Frustrating spins 1 on an 8-site fragment of the face-centred cubic lattice

All 8 sites have spin s = 1. H = Σ J Sᵢ·Sⱼ over 14 bonds:
J = 1 on 1–2, 1–4, 3–4, 3–6, 3–7, 5–6, 5–8
J = x on 1–3, 2–4, 3–5, 4–6, 4–7, 6–7, 6–8
As x rises from 0, bound the first point x* at which the ground state's total spin changes.

Bounds are rounded outwards (lower ones down, upper ones up), and the intercepts and slopes of the states' lines are rounded up. Percentages come from the printed bounds.

Write H = A + xB. For x ≤ 0, Lieb–Mattis applies to the sublattices {1,3,5} and {2,4,6,7,8}, of spins 3×1 = 3 and 5×1 = 5, so S = 2. Let E be the lowest energy with S = 2, and F that of the other 8 sectors. Certified diagonalization (<0.1 s) gives, at x = 0:
S | multiplets | energy ≥ | slope ⟨B⟩ ≤
0 | 91 | −8.677 | 3.066
1 | 232 | −9.260 | 4.596
2 | 280 | −9.685 | 5.845
3 | 238 | −8.089 | 6.026
4 | 154 | −6.185 | 5.753
5 | 76 | −3.728 | 5.887
The 3 sectors left out have energy ≥ −0.824.

Split B into solvable pieces, with S(…) summing spins:
  0.5 S₄·S(2,6,7) ≥ −0.5×1×(3 + 1) = −2; likewise S₆·S(4,7,8)
  S₃·S(1,5) ≥ −1×(2 + 1) = −3
  0.5 S₄·S(2,7) ≥ −0.5×1×(2 + 1) = −1.5; likewise S₆·S(7,8)
Pairs in several pieces get their full J: 2×0.5 = 1 on 2–4, 4–6, 4–7 (and pairs equivalent by symmetry). So B ≥ −2×2 − 3 − 2×1.5 = −10. By Weyl, F ≥ −9.26 − 10x while E's state at x = 0 gives E ≤ −9.684 + 5.845x, so x* ≥ 0.424/15.845 ≥ 0.0267.

E and F are concave, so they lie above their chords and below their states' lines ⟨A⟩ + x⟨B⟩. The spin holds while one of E's lines is under F's chords, and has changed once one of F's lines is under E's chords. A coarse scan first finds the spin changed at x = 0.5, so start there.
x = 0.5: E ≥ −7.311 with line −8.504 + 2.388x, and F ≥ −8.006 (S = 0) with line −7.413 − 1.184x.
  −9.684 + 5.845x minus F's chord is −0.424 at 0 and 1.2445 at 0.5, so x* ≥ 0.5×0.424/1.6685 ≥ 0.12.
  −7.413 − 1.184x minus E's chord is 2.272 at 0 and −0.694 at 0.5, so x* ≤ 0.5×2.272/2.966 ≤ 0.39.
x = 0.3: E ≥ −8.072 with line −9.487 + 4.718x, and F ≥ −8.089 (S = 1) with line −8.981 + 2.978x.
  −9.487 + 4.718x minus F's chord is −0.227 at 0 and 0.0174 at 0.3, so x* ≥ 0.3×0.227/0.2444 ≥ 0.278.
  −8.981 + 2.978x minus E's chord is 0.704 at 0 and −0.0156 at 0.3, so x* ≤ 0.3×0.704/0.7196 ≤ 0.294.
x = 0.29: E ≥ −8.1193 with line −9.505 + 4.7788x, and F ≥ −8.1188 (S = 1) with line −9.0053 + 3.0573x.
  [0, 0.29] is safe: at worst, at 0.29, −8.1191 < −8.1188.
  −9.505 + 4.7788x minus F's chord is −0.000348 at 0.29 and 0.01764 at 0.3, so x* ≥ 0.29 + 0.01×0.000348/0.017988 ≥ 0.2901.
  −9.0053 + 3.0573x minus E's chord is 0.000617 at 0.29 and −0.01611 at 0.3, so x* ≤ 0.29 + 0.01×0.000617/0.016727 ≤ 0.2904.

So 0.2901 ≤ x* ≤ 0.2904. The width is 0.10% of the lower end, and Weyl's bound reached 9.2% of that end. To first order in x, S = 1 would cross at (−9.26 + 9.685)/(5.845 − 4.596) ≈ 0.340. Classical spins start to cant near 0.224. Further diagonalization finds a ground state with S = 1 at x = 0.291; S = 0 at x = 0.5, 1, 1.5, 2, 3, 5 and 10.